Three-spin clusters in a Heisenberg magnet on a triangle with three tails

Site i has spin sᵢ and spin vector Sᵢ (ħ = 1). Enclose the lowest eigenvalue E₀ of
  (a) H = 4S₁·S₂ + 4S₁·S₃ + 3S₁·S₄ + 4S₂·S₃ + 3S₂·S₅ + 3S₃·S₆, with all spins 1/2
  (b) H = S₁·S₂ + S₁·S₃ + S₁·S₄ + S₂·S₃ + S₂·S₅ + S₃·S₆, with all spins 1/2
  (c) H = 2S₁·S₂ + 2S₁·S₃ + S₁·S₄ + 2S₂·S₃ + S₂·S₅ + S₃·S₆, with all spins 1/2

Bounds are rounded outwards (lower ones down, upper ones up). Percentages come from the rounded numbers as printed.

(a) Giving each term its own lowest eigenvalue, E₀ ≥ −63/4. On the doublets of three spins ½, the swaps 2Sᵢ·Sⱼ + ½ act as reflections in mirrors 60° apart. So a cluster with couplings u, v, w has the levels −(u + v + w)/4 ± R/2, with R² = u² + v² + w² − uv − uw − vw, and a quartet at (u + v + w)/4. Split H into these parts:
  (5/2)S₁·S₂ + (5/2)S₁·S₃ + (5/2)S₂·S₃ has R² = 25/4 + 25/4 + 25/4 − 25/4 − 25/4 − 25/4 = 0, minimum −15/8
  (3/2)S₁·S₂ + 3S₁·S₄ has R² = 9/4 + 9 − 9/2 = 27/4, minimum −9/8 − 3√3/4
  (3/2)S₁·S₃ + 3S₃·S₆ has R² = 27/4, minimum −9/8 − 3√3/4
  (3/2)S₂·S₃ + 3S₂·S₅ has R² = 27/4, minimum −9/8 − 3√3/4
The shared terms add up: 5/2 + 3/2 = 4 for S₁·S₂, S₁·S₃, S₂·S₃. So E₀ ≥ −21/4 − 9√3/4 ≥ −9.1472.

For an upper bound, take 4a − b − c, where a = (1,4)(2,5)(3,6), b = (1,5)(2,6)(3,4), c = (1,6)(2,4)(3,5) are products of singlets (↑↓ − ↓↑)/√2. Between two of them, Sᵢ·Sⱼ is −3/4 or 3/4 times the overlap if their bonds link i to j in an odd or even number of steps, and otherwise 0. So
  ⟨a|H|a⟩ = (3/4)(−3 − 3 − 3) = −27/4
  ⟨a|b⟩ = 1/4, ⟨a|H|b⟩ = (3/16)(4 + 4 − 3 + 4 − 3 − 3) = 9/16
  ⟨a|c⟩ = 1/4, ⟨a|H|c⟩ = (3/16)(4 + 4 − 3 + 4 − 3 − 3) = 9/16
  ⟨b|H|b⟩ = (3/4)(0) = 0
  ⟨b|c⟩ = 1/4, ⟨b|H|c⟩ = (3/16)(4 + 4 − 3 + 4 − 3 − 3) = 9/16
  ⟨c|H|c⟩ = (3/4)(0) = 0
and ⟨H⟩ = [16·(−27/4) − 8·(9/16) − 8·(9/16) + 2·(9/16)]/[16 − 8·(1/4) − 8·(1/4) + 1 + 2·(1/4) + 1] = −927/116 ≤ −7.9913.

Hence −9.1472 ≤ E₀ ≤ −7.9913, a gap of 14% of the trial energy's depth below the spectrum's mean (at 0). Numerically (uncertified) E₀ ≈ −7.9926, so the lower bound has over 99% of the slack.

(b) Term by term, E₀ ≥ −9/2. Split H into these parts:
  (1/2)S₁·S₂ + (1/2)S₁·S₃ + (1/2)S₂·S₃ has R² = 1/4 + 1/4 + 1/4 − 1/4 − 1/4 − 1/4 = 0, minimum −3/8
  (1/2)S₁·S₂ + S₁·S₄ has R² = 1/4 + 1 − 1/2 = 3/4, minimum −3/8 − √3/4
  (1/2)S₁·S₃ + S₃·S₆ has R² = 3/4, minimum −3/8 − √3/4
  (1/2)S₂·S₃ + S₂·S₅ has R² = 3/4, minimum −3/8 − √3/4
Here 1/2 + 1/2 = 1 for S₁·S₂, S₁·S₃, S₂·S₃. So E₀ ≥ −3/2 − 3√3/4 ≥ −2.7991.

For an upper bound, take 5a − b − c, where a = (1,4)(2,5)(3,6), b = (1,5)(2,6)(3,4), c = (1,6)(2,4)(3,5). So
  ⟨a|H|a⟩ = (3/4)(−1 − 1 − 1) = −9/4
  ⟨a|b⟩ = 1/4, ⟨a|H|b⟩ = (3/16)(1 + 1 − 1 + 1 − 1 − 1) = 0
  ⟨a|c⟩ = 1/4, ⟨a|H|c⟩ = (3/16)(1 + 1 − 1 + 1 − 1 − 1) = 0
  ⟨b|H|b⟩ = (3/4)(0) = 0
  ⟨b|c⟩ = 1/4, ⟨b|H|c⟩ = (3/16)(1 + 1 − 1 + 1 − 1 − 1) = 0
  ⟨c|H|c⟩ = (3/4)(0) = 0
and ⟨H⟩ = [25·(−9/4)]/[25 − 10·(1/4) − 10·(1/4) + 1 + 2·(1/4) + 1] = −5/2 = −2.5.

Hence −2.7991 ≤ E₀ ≤ −2.5, a gap of 12% of the trial energy's depth below the spectrum's mean (at 0). Numerically E₀ ≈ −2.5000, so the lower bound has all of the slack.

(c) Term by term, E₀ ≥ −27/4. Split H into these parts:
  (3/2)S₁·S₂ + (3/2)S₁·S₃ + (3/2)S₂·S₃ has R² = 9/4 + 9/4 + 9/4 − 9/4 − 9/4 − 9/4 = 0, minimum −9/8
  (1/2)S₁·S₂ + S₁·S₄ has R² = 3/4, minimum −3/8 − √3/4
  (1/2)S₁·S₃ + S₃·S₆ has R² = 3/4, minimum −3/8 − √3/4
  (1/2)S₂·S₃ + S₂·S₅ has R² = 3/4, minimum −3/8 − √3/4
Here 3/2 + 1/2 = 2 for S₁·S₂, S₁·S₃, S₂·S₃. So E₀ ≥ −9/4 − 3√3/4 ≥ −3.5491.

For an upper bound, take 3a + 4b + 3c + 3d, where a = (1,2)(3,6)(4,5), b = (1,4)(2,5)(3,6), c = (1,3)(2,5)(4,6), d = (1,4)(2,3)(5,6). So
  ⟨a|H|a⟩ = (3/4)(−2 − 1) = −9/4
  ⟨a|b⟩ = 1/2, ⟨a|H|b⟩ = (3/8)(−2 − 1 − 1 − 1) = −15/8
  ⟨a|c⟩ = 1/4, ⟨a|H|c⟩ = (3/16)(−2 − 2 − 1 + 2 − 1 − 1) = −15/16
  ⟨a|d⟩ = 1/4, ⟨a|H|d⟩ = (3/16)(−2 + 2 − 1 − 2 − 1 − 1) = −15/16
  ⟨b|H|b⟩ = (3/4)(−1 − 1 − 1) = −9/4
  ⟨b|c⟩ = 1/2, ⟨b|H|c⟩ = (3/8)(−2 − 1 − 1 − 1) = −15/8
  ⟨b|d⟩ = 1/2, ⟨b|H|d⟩ = (3/8)(−1 − 2 − 1 − 1) = −15/8
  ⟨c|H|c⟩ = (3/4)(−2 − 1) = −9/4
  ⟨c|d⟩ = 1/4, ⟨c|H|d⟩ = (3/16)(2 − 2 − 1 − 2 − 1 − 1) = −15/16
  ⟨d|H|d⟩ = (3/4)(−1 − 2) = −9/4
and ⟨H⟩ = [9·(−9/4) + 24·(−15/8) + 18·(−15/16) + 18·(−15/16) + 16·(−9/4) + 24·(−15/8) + 24·(−15/8) + 9·(−9/4) + 18·(−15/16) + 9·(−9/4)]/[9 + 24·(1/2) + 18·(1/4) + 18·(1/4) + 16 + 24·(1/2) + 24·(1/2) + 9 + 18·(1/4) + 9] = −2259/740 ≤ −3.0527.

Hence −3.5491 ≤ E₀ ≤ −3.0527, a gap of 16% of the trial energy's depth below the spectrum's mean (at 0). Numerically E₀ ≈ −3.0528, so the lower bound has over 99% of the slack.